Ground-state phase diagram of the hard-core lattice gas on the honeycomb lattice

The infinite honeycomb lattice consists of the integer points (x, y) with x − y not divisible by 3, with metric R² = x² + xy + y². Each site has an occupation n = 0 or 1, and H = Σ V nᵢnⱼ − Σ μ nᵢ, counting each pair once, with couplings labelled by symmetry class. No two particles may form a pair of class 1, 2 or 3.

class | R² | example | pairs per site
1 | 1 | (1,0) to (0,1) | 3/2
2 | 3 | (2,0) to (0,1) | 3
3 | 4 | (−1,0) to (1,0) | 3/2
5 | 9 | (−2,0) to (1,0) | 3
6 | 12 | (−2,0) to (0,2) | 3

Bound the ground-state energy per site, E₀, for all real V₅, V₆ and μ.

With spatial averages θ = ⟨n⟩ and P = ⟨nᵢnⱼ⟩, the energy per site is E = −μθ + 3V₅P₅ + 3V₆P₆. An inequality that holds in every state of a small cluster can be averaged over all the cluster's symmetry images. That makes it a linear constraint on these moments in any configuration, periodic or not. Below, a, b, c, … are the values on a cluster's sites, in order, and brackets give the classes of their pairs.

On the right triangle a (1,0), b (4,0), c (0,2) [ac excluded; ab in class 5; bc in 6], the integer N = a−b+c has ⟨N⟩ = θ and ⟨N²⟩ = 3θ − 2P₅ − 2P₆, so N(N−1) ≥ 0 gives L₁ = θ − P₅ − P₆ ≥ 0.
On the regular hexagon a (1,0), b (2,0), c (0,1), d (2,1), e (0,2), f (1,2) [all pairs excluded], only one particle fits, so L₂ = 1 − 6θ ≥ 0.
On a (3,−2), b (1,−1), c (−1,0), d (1,0), e (2,0), f (0,1), g (1,2) [ab, ad, ae, bc, bd, be, bf, cd, cf, de, df, dg, ef, eg, fg excluded; af, bg, ce in 5; ac, ag, cg in 6], N = a+b+c+d+e+f+g has ⟨N⟩ = 7θ and ⟨N²⟩ = 7θ + 6P₅ + 6P₆, so (N−1)(N−2) ≥ 0 gives L₃ = 1 − 7θ + 3P₅ + 3P₆ ≥ 0.
On a (0,−1), b (1,−1), c (−1,0), d (1,0), e (2,0), f (−1,1), g (0,1), k (2,1), l (0,2), add these lines, whose means follow the arrows:
  3a − (b + c + d + e + f + g + l) → −4θ
  ce − 3al → −2P₅
  −4ak → −4P₆
  bl + cl + ef − 3ae → 0, in a further class 4, with R² = 7
Over 20 allowed states the least sum is −1, so L₄ = 1 − 4θ − 2P₅ − 4P₆ ≥ 0.
On a (2,−3), b (0,−2), c (2,−2), d (3,−2), e (0,−1), f (1,−1), g (3,−1), k (4,−1), l (−1,0), m (1,0), o (2,0), p (−1,1), r (0,1), s (2,1), t (3,1), u (−2,2), v (0,2), w (1,2), β (−1,3), add:
  −2(d + l + w) − 3m − 4(c + e + g + p + s + v) − 5(f + o + r) → −48θ
  al + bd + cp + cs + dt + eg + ev + gv + kw + lβ + ps + uw − (ao + br + fk + fu + oβ + rt) − 2(dr + fw + lo) → 0, in class 5
  ar + bo + ft + fβ + kr + ou − (cv + dl + dw + es + gp + lw) − 6(ak + bu + tβ) → −18P₆
  cl + de + ds + gw + lv + pw − (ag + bp + ck + eu + sβ + tv) → 0, in class 4
  ap + bg + ct + eβ + kv + su − (cw + dp + dv + ew + gl + ls) → 0, in a further class 7, with R² = 13
Over 336 allowed states the least sum is −9, so L₅ = 3 − 16θ − 6P₆ ≥ 0.
On a cluster of 24 sites, optimized weights (not listed), checked on all 1,237 allowed states, give L₆ = 7 − 36θ − 6P₅ − 16P₆ ≥ 0.

These, with the obvious P₅ ≥ 0 and P₆ ≥ 0, enclose a polytope with 8 vertices. As E is linear, its least value at a vertex bounds E₀ from below.

vertex | k with Lₖ = 0 | θ | P₅ | P₆ | E
I | 1 | 0 | 0 | 0 | 0
II | 1, 2, 4, 6 | 1/6 | 1/6 | 0 | (3V₅ − μ)/6
III | 1, 4 | 1/8 | 0 | 1/8 | (3V₆ − μ)/8
IV | 2, 3 | 1/6 | 1/18 | 0 | (V₅ − μ)/6
V | 2, 3, 5 | 1/6 | 0 | 1/18 | (V₆ − μ)/6
VI | 3 | 1/7 | 0 | 0 | −μ/7
VII | 2, 5, 6 | 1/6 | 1/54 | 1/18 | (V₅ + 3V₆ − 3μ)/18
VIII | 4, 5, 6 | 3/20 | 0 | 1/10 | (6V₆ − 3μ)/20

Periodic structures realize these:
I: the empty lattice.
II: particles only at (1,0), with periods (3,0), (0,3) (6-site √3×√3 cell).
III: particles only at (1,0), with periods (2,2), (−2,4) (8-site 2×2 cell).
IV: particles only at (0,1), (1,3), with periods (3,−3), (3,3) (12-site cell).
V: particles only where 4x − y ≡ 1, 8 mod 18 (12-site cell).
VI: particles only where x − 2y ≡ 0 mod 7 (14-site √7×√7 cell).

No structure was found for VII or VIII, so the bounds do not meet everywhere. At μ = 4, V₅ = 0, V₆ = −1, for example, VIII and III give −9/10 ≤ E₀ ≤ −7/8, a gap of 2.9% of the range of the realized vertices' energies, −7/8 to 0. A realized vertex is a ground state wherever no adjacent vertex (in brackets) is lower:
I: 3V₅ ≥ μ (II), 3V₆ ≥ μ (III), μ ≤ 0 (VI).
II: μ ≥ 3V₅ (I), 9V₆ + μ ≥ 12V₅ (III), V₅ ≤ 0 (IV), 3V₆ ≥ 8V₅ (VII), 18V₆ + μ ≥ 30V₅ (VIII).
III: μ ≥ 3V₆ (I), 12V₅ ≥ 9V₆ + μ (II), 3V₆ + μ ≤ 0 (VIII).
IV: V₅ ≥ 0 (II), V₆ ≥ V₅ (V), μ ≥ 7V₅ (VI).
V: V₅ ≥ V₆ (IV), μ ≥ 7V₆ (VI), V₅ ≥ 0 (VII), 8V₆ + μ ≥ 0 (VIII).
VI: μ ≥ 0 (I), 7V₅ ≥ μ (IV), 7V₆ ≥ μ (V).

The last table starts from the box in which each moment has its own range, and admits the Lₖ by cluster size. It counts the region's vertices and those that a structure realizes. The searches whose results were kept took 0.5 s, with candidate clusters and inequalities already listed.

inequalities | vertices | realized | relative volume
none | 8 | 1 | 1530
up to 3 sites | 4 | 1 | 255
up to 6 sites | 4 | 2 | 1.18
up to 7 sites | 6 | 5 | 1.16
up to 9 sites | 7 | 6 | 1.02
up to 19 sites | 8 | 6 | 1.01
up to 24 sites | 8 | 6 | 1.00